Ground-state bootstrap of a soft mode with three components

On the whole of ℝ³, with ħ = 1, H = ½(p_x² + p_y² + p_z²) + V and
  V = 0.25(x² + y² + z²) + (x² + y² + z²)² + (x²y² + x²z² + y²z²).
Bound the ground energy E₀ on both sides.

Bounds, including derived ones, are rounded outwards (lower ones down, upper ones up). Widths, growth factors and percentages come from the printed numbers, and keep two significant digits.

Expanded, V = x⁴ + 3x²y² + 3x²z² + y⁴ + 3y²z² + z⁴ + 0.25x² + 0.25y² + 0.25z². The ground state is invariant under z → −z, y → −y, x → −x, (y, z) → (z, y) and (x, y) → (y, x). The partial derivatives of V are
  V_x = 4x³ + 6xy² + 6xz² + 0.5x
  V_y = 6x²y + 4y³ + 6yz² + 0.5y
  V_z = 6x²z + 6y²z + 4z³ + 0.5z
Stationarity, ⟨[H, O]⟩ = 0, gives
  O = xp_x: ⟨p_x²⟩ = 4⟨x⁴⟩ + 6⟨x²y²⟩ + 6⟨x²z²⟩ + 0.5⟨x²⟩
So E₀ = ⟨ε⟩, with ε = 3x⁴ + 9x²y² + 9x²z² + 3y⁴ + 9y²z² + 3z⁴ + 0.5x² + 0.5y² + 0.5z².

Every state has ⟨O†O⟩ ≥ 0, and the ground state also has ⟨O†[H, O]⟩ ≥ 0, as O cannot lower its energy. For O = ∂_x + W, with a polynomial W, these are ⟨P⟩ ≥ 0 and ⟨N⟩ ≥ 0, where
  P = xV_x + W² − W_x, N = ½V_xx − 2WV_x + 0.5|∇W|², and likewise in the other variables.

From below:
  O = ∂_x + 1.9x: P₁ = 4x⁴ + 6x²y² + 6x²z² + 4.11x² − 1.9
  O = ∂_y + 1.9y: P₂ = 6x²y² + 4y⁴ + 6y²z² + 4.11y² − 1.9
  O = ∂_z + 1.9z: P₃ = 6x²z² + 6y²z² + 4z⁴ + 4.11z² − 1.9
  ε − 0.5P₁ − 0.5P₂ − 0.5P₃ = x⁴ + 3x²y² + 3x²z² + y⁴ + 3y²z² + z⁴ − 1.555x² − 1.555y² − 1.555z² + 2.85
This equals 2.23 + 1.02x²y² + 1.02x²z² + 1.02y²z² + vᵀGv, where the positive pivots of G's Gaussian elimination show that it is a sum of squares:
  v = (z², y², x², 1), G = [1, 0.99, 0.99, −0.7775; 0.99, 1, 0.99, −0.7775; 0.99, 0.99, 1, −0.7775; −0.7775, −0.7775, −0.7775, 0.62], pivots ≈ 1.0, 0.020, 0.015, 0.011
Hence E₀ ≥ 2.23.

From above:
  O = ∂_x + 2.9x: N₄ = −23.2x⁴ − 34.8x²y² − 34.8x²z² + 3.1x² + 3y² + 3z² + 4.455
  O = ∂_y + 2.9y: N₅ = −34.8x²y² − 23.2y⁴ − 34.8y²z² + 3x² + 3.1y² + 3z² + 4.455
  O = ∂_z + 2.9z: N₆ = −34.8x²z² − 34.8y²z² − 23.2z⁴ + 3x² + 3y² + 3.1z² + 4.455
  −ε − 0.2N₄ − 0.2N₅ − 0.2N₆ = 1.64x⁴ + 4.92x²y² + 4.92x²z² + 1.64y⁴ + 4.92y²z² + 1.64z⁴ − 2.32x² − 2.32y² − 2.32z² − 2.673
This equals −3.52 + 1.7x²y² + 1.7x²z² + 1.7y²z² + vᵀGv:
  v = (z², y², x², 1), G = [1.64, 1.61, 1.61, −1.16; 1.61, 1.64, 1.61, −1.16; 1.61, 1.61, 1.64, −1.16; −1.16, −1.16, −1.16, 0.847], pivots ≈ 1.6, 0.059, 0.045, 0.016
Hence E₀ ≤ 3.52.

Give weight 1 to x, y and z and weight 2 to each momentum. Both conditions, for all O up to a total weight, and stationarity, for products of two such O, form a semidefinite program in the moments. Its least and greatest ⟨H⟩ bound E₀, and its duals are checked exactly. The width between the bounds is relative to the zero-point energy, E₀ − min V ≈ 2.71.

constraints | free moments | lower | upper | width | seconds
⟨V⟩ with position moments only | 3 | 0 | none | — | 0.02
weight 2, without ⟨O†[H, O]⟩ ≥ 0 | 3 | 2.24 | none | — | 0.03
weight 2 (13 operators) | 3 | 2.24 | 3.38 | 0.42 | 0.04
weight 3 (32 operators) | 7 | 2.7049 | 2.755 | 0.018 | 0.1
weight 4 (71 operators) | 13 | 2.707970 | 2.70855 | 2.1×10⁻⁴ | 0.3
weight 5 (140 operators) | 22 | 2.70798512 | 2.70798555 | 1.6×10⁻⁷ | 0.6

Trial states give E₀ ≤ 2.725 (Hartree product) and E₀ ≤ 2.70798515 (24 oscillator states a variable). The bootstrap's upper bound passes the first at weight 4.

With constraints left out at weight 4, each bound's distance from the opposite end of the best interval, [2.70798512, 2.70798515], grows by the factor in brackets:

restriction | lower | upper
no O above weight 2 mixes variables | 2.54 (×11000) | 3.00 (×520)
no O above weight 2 mixes three variables | 2.707967 (×1.2) | 2.7091 (×2.0)
⟨O†O⟩ only without momenta | 2.15 (×37000) | 2.776 (×120)
⟨O†[H, O]⟩ ≥ 0 only to weight 3, stationarity kept | 2.7049 (×200) | 2.755 (×83)
⟨O†O⟩ only to weight 3 | 2.7052 (×180) | 2.719 (×19)

The same constraints bound other means. The further columns are uncertified.

mean of | certified at weight 4 | a loose optimum at weight 2, without ⟨O†[H, O]⟩ ≥ 0 | Hartree product state
x² | [0.21676, 0.21702] | 0.26 | 0.21
x²y² | [0.04346, 0.04360] | 0 within 10⁻⁴ | 0.046
x⁴ | [0.13402, 0.13438] | 0.21 | 0.13
p_x² | [1.16737, 1.16767] | 0.95 | 1.18

O = x − 0.06x³ − 0.08xy² − 0.08xz² has zero mean, ⟨O[H, O]⟩ ≤ 0.432 and ⟨O²⟩ ≥ 0.1881, so E₁ − E₀ ≤ 2.297 (diagonalization gives 2.293). A Gaussian with variances 0.21, 0.21 and 0.21 gives E₀ ≤ 2.7371, above the best upper bound by 1.1% of the zero-point energy. The harmonic approximation min V + ½Σω, with min V ≈ 0 and ω ≈ 0.71, 0.71, 0.71, gives 1.065, which is provably too low.